The anatomy of a DQG certificate for BeCl, (9e, 8o)

The bond length is set to 1.84 Å. H is the Coulomb Hamiltonian of 9 electrons in the 8 natural orbitals of a ²A₁ CASSCF/cc-pVTZ solution, with 6 inner orbitals (4 a₁, 1 b₁, 1 b₂) kept full. This finite model is defined by its integrals in double precision, and its lower bounds say nothing about the continuum.

Orbitals (C2v labels; main atomic weights; outer means beyond the valence shells):
1 (a₁): Cl 3sσ
2 (b₁), 3 (b₂): Cl 3pπ
4 (a₁): σ on Cl; Cl 3p 85%
5 (a₁): σ on Be; Be 2s 73%, Be 2p 23%
6 (a₁): outer Cl dσ
7 (b₁), 8 (b₂): outer Cl dπ

The determinant Φ with occupations |22221000⟩ and unpaired spins up lies at −474.1909 hartree. E is H's lowest doublet eigenvalue, in millihartree (mEh) from there, and −E will be called the correlation energy. Which spin and symmetry blocks of the D, Q and G conditions carry the lower bound, and which squares hold its slack?

Energy bounds are rounded outwards (lower ones down, upper ones up). The gaps and percentages that follow come from the printed numbers, except the channels' shares in Φ and Ψ, which are rounded to add up to 100%.

⟨H⟩ is linear in the one- and two-electron density matrices (the moments), so its minimum under conditions that every state obeys is a lower bound, here certified in interval arithmetic. The minimizing moments are called the optimum. With annihilators a, occupations n = a†a and their total N, ⟨B†B⟩ ≥ 0 for any linear combination B of monomials aa (D), a†a† (Q) or a†a (G). For aaa (T1) or a†aa (T2), the three-electron terms cancel in ⟨B†B + BB†⟩ ≥ 0. T2′ is ⟨B†B + CC†⟩ ≥ 0, where C is of type a†aa and B adds single annihilators to it. The moments are averaged over the doublet (Φ's and Ψ's below, too), and obey the sum rules ⟨S²⟩ = 3/4 and ⟨X(N − 9)⟩ = 0 for X = 1 or a†a. So the 9 electrons form 12 singlet and 24 triplet pairs, and the 7 holes 15/2 and 27/2. The singlet operators are P(p,q) = (a_p↑a_q↓ + a_q↑a_p↓)/√2, P(p,p) = a_p↑a_p↓ and C(p,q) = (a†_p↑a_q↑ + a†_p↓a_q↓)/√2, and the triplets are represented by R(p,q) = a_p↑a_q↑ and M(p,q) = a†_p↑a_q↓. Each condition thus splits into a singlet and a triplet channel, which are matrices with a row for each operator.

Full CI (616 ²A₁ functions) gives a state Ψ with the leading weights |22221000⟩ 0.969, |21211110⟩ 0.0058, |22111101⟩ 0.0058, |21121011⟩ 0.0037, |22201200⟩ 0.0035, |20221020⟩ 0.0024 and occupations 1.998, 1.984, 1.984, 1.971, 1.000, 0.022, 0.020, 0.020. Ψ proves E ≤ −59.1247 and is numerically exact, so a lower bound's gap to that is its own slack. DQG gives E ≥ −66.30 in 0.2 s, a gap of 7.1753 mEh, or 12% of the correlation energy.

The multipliers found write H − L = Σ w B†B, with L the bound and w ≥ 0 in mEh, up to the sum rules and the spin average. So in Φ the squares add up to −L = 66.3 mEh. These are the largest, with the leading terms of each normalized B (all such details are uncertified).
block | terms of B that annihilate Φ | its other terms | w | ⟨B†B⟩ in Φ | product
G singlet A₁ | 0.62 C(4,6) − 0.46 C(2,7) + 0.46 C(3,8) + … | −0.18 C(5,5) + 0.11 C(6,4) − 0.11 C(7,2) + 0.11 C(8,3) + 0.07 C(4,4) + … | 1046 | 0.037 | 38.7
Q singlet A₁ | 0.89 P†(1,1) + 0.27 P†(4,4) + 0.27 P†(1,4) + … | 0.04 P†(6,6) + 0.04 P†(7,7) + 0.04 P†(8,8) + … | 1128 | 0.0054 | 6.09
D singlet A₁ | 0.61 P(7,7) + 0.61 P(8,8) + 0.48 P(6,6) + … | 0.10 P(4,4) + 0.04 P(2,2) + 0.04 P(3,3) + 0.04 P(1,1) + … | 408 | 0.014 | 5.71
G singlet B₁ | 0.78 C(4,7) + 0.46 C(2,6) − 0.30 C(1,2) + … | 0.07 C(7,4) + 0.06 C(6,2) + … | 394 | 0.0087 | 3.43
That is 81% of the sum.

In Ψ they add up to the gap, and the bound would be exact if every B annihilated Ψ. These are the largest there.
block | terms of B that annihilate Φ | its other terms | w | ⟨B†B⟩ in Ψ | product
G singlet A₁ | 0.62 C(4,6) − 0.46 C(2,7) + 0.46 C(3,8) + … | −0.18 C(5,5) + 0.11 C(6,4) − 0.11 C(7,2) + 0.11 C(8,3) + 0.07 C(4,4) + … | 1046 | 0.00054 | 0.565
G singlet A₁ | 0.75 C(1,4) + 0.31 C(2,7) − 0.31 C(3,8) + … | 0.15 C(2,2) + 0.15 C(3,3) − 0.14 C(4,4) − 0.13 C(1,1) − 0.06 C(5,5) + … | 285 | 0.0013 | 0.371
Q singlet A₁ | 0.67 P†(5,5) + 0.38 P†(1,4) + 0.32 P†(4,6) + … | −0.01 P†(6,6) − 0.01 P†(7,7) − 0.01 P†(8,8) | 325 | 0.0011 | 0.358
G triplet A₁ | 0.55 M(4,4) + 0.42 M(6,6) + 0.39 M(7,7) + … | −0.01 M(7,2) + 0.01 M(8,3) − 0.01 M(6,5) | 690 | 0.00050 | 0.345
That is 23% of the sum.

Each channel's share of those two sums, over all its squares before rounding, and the bound without it:
channel | rows | in Φ | in Ψ | E ≥ without it | factor on the gap
D singlet | 36 | 9% | 11% | −69.42 | ×1.43
D triplet | 28 | < 1% | 3% | −66.32 | ×1.00
Q singlet | 36 | 13% | 19% | −79.03 | ×2.77
Q triplet | 28 | < 1% | 1% | −66.37 | ×1.01
G singlet | 64 | 71% | 39% | −311 | ×35.1
G triplet | 64 | 7% | 27% | −75.54 | ×2.29

Without the G singlet, the optimum violates G, for example on orbitals 2, 3 [Cl 3pπ], 4 [σ on Cl], 6 [outer Cl dσ] and 7, 8 [outer Cl dπ]. Take B₁ = a†₇↑a₂↑, B₂ = a†₃↑a₈↑ and B₃ = a†₄↑a₆↑.
rounded mean of | Ψ | optimum
B₁†B₁ = n₂↑(1−n₇↑) = n₂↑ − n₂↑n₇↑ | 0.989 | 0.933
B₂†B₂ = (1−n₃↑)n₈↑ = n₈↑ − n₃↑n₈↑ | 0.007 | 0.067
B₃†B₃ = (1−n₄↑)n₆↑ = n₆↑ − n₄↑n₆↑ | 0.010 | 0.064
B₁†B₂ = a†₂↑a₇↑a†₃↑a₈↑ = a†₂↑a†₃↑a₈↑a₇↑ | 0.025 | 0.285
B₁†B₃ = a†₂↑a₇↑a†₄↑a₆↑ = −a†₂↑a†₄↑a₇↑a₆↑ | 0.042 | 0.274
B₂†B₃ = a†₈↑a₃↑a†₄↑a₆↑ = −a†₄↑a†₈↑a₆↑a₃↑ | 0.006 | 0.000
For B = B₁ − 2B₂ − 2B₃, the last column gives ⟨B†B⟩ = 0.933 + 4×0.067 + 4×0.064 − 4×0.285 − 4×0.274 + 8×0.000 = −0.779, against 0.837 in Ψ.

Without the Q singlet, the optimum violates Q, for example on orbitals 3 [Cl 3pπ] and 5 [σ on Be]. Take B₁ = a†₃↑a†₃↓ and B₂ = a†₅↑a†₅↓.
rounded mean of | Ψ | optimum
B₁†B₁ = (1−n₃↑)(1−n₃↓) = 1 − n₃↑ − n₃↓ + n₃↑n₃↓ | 0.003 | −0.003
B₂†B₂ = (1−n₅↑)(1−n₅↓) = 1 − n₅↑ − n₅↓ + n₅↑n₅↓ | 0.000 | −0.010
B₁†B₂ = a₃↓a₃↑a†₅↑a†₅↓ = a†₅↑a†₅↓a₃↓a₃↑ | 0.000 | −0.060
The last column's −0.010 for B₂ is already impossible, and the cross term makes it worse. For B = B₁ + B₂, ⟨B†B⟩ = −0.003 − 0.010 − 2×0.060 = −0.133, against 0.003 in Ψ.

Without the G triplet, the optimum violates G, for example on orbital 4 [σ on Cl]. For B = a†₄↑a₄↓, B†B = (1−n₄↑)n₄↓ = n₄↓ − n₄↑n₄↓ has the mean 0.006 in Ψ, but −0.006 in that optimum.

Without the D singlet, the optimum violates D, for example on orbitals 4 [σ on Cl] and 6 [outer Cl dσ]. Take B₁ = a₄↓a₄↑ and B₂ = a₆↓a₆↑.
rounded mean of | Ψ | optimum
B₁†B₁ = n₄↑n₄↓ | 0.979 | 0.982
B₂†B₂ = n₆↑n₆↓ | 0.005 | 0.000
B₁†B₂ = a†₄↑a†₄↓a₆↓a₆↑ | −0.060 | −0.067
In the last column B₂ has a mean square of about zero, which by Cauchy–Schwarz leaves no room for such a cross term. For B = B₁ + 9B₂, ⟨B†B⟩ = 0.982 + 81×0.000 − 18×0.067 = −0.224, against 0.304 in Ψ.

Dropping a single symmetry block of G gives these lower bounds, and factors on the gap.
symmetry | rows | singlet | triplet
A₁ | 24 | −294 (×32.7) | −74.32 (×2.12)
A₂ | 8 | −68.06 (×1.25) | −66.55 (×1.03)
B₁ | 16 | −71.52 (×1.73) | −66.79 (×1.07)
B₂ | 16 | −71.52 (×1.73) | −66.79 (×1.07)

Adding three-index channels to DQG, one at a time:
added | rows | E ≥ | gap closed | seconds
T1 doublet | 168 | −61.54 | 66% | 0.3
T1 quartet | 56 | −65.63 | 9.3% | 0.2
T2′ doublet | 520 | −59.2531 | 98% | 1.6
T2′ quartet | 224 | −61.38 | 69% | 0.4
all four | 968 | −59.2531 | 98% | 2.3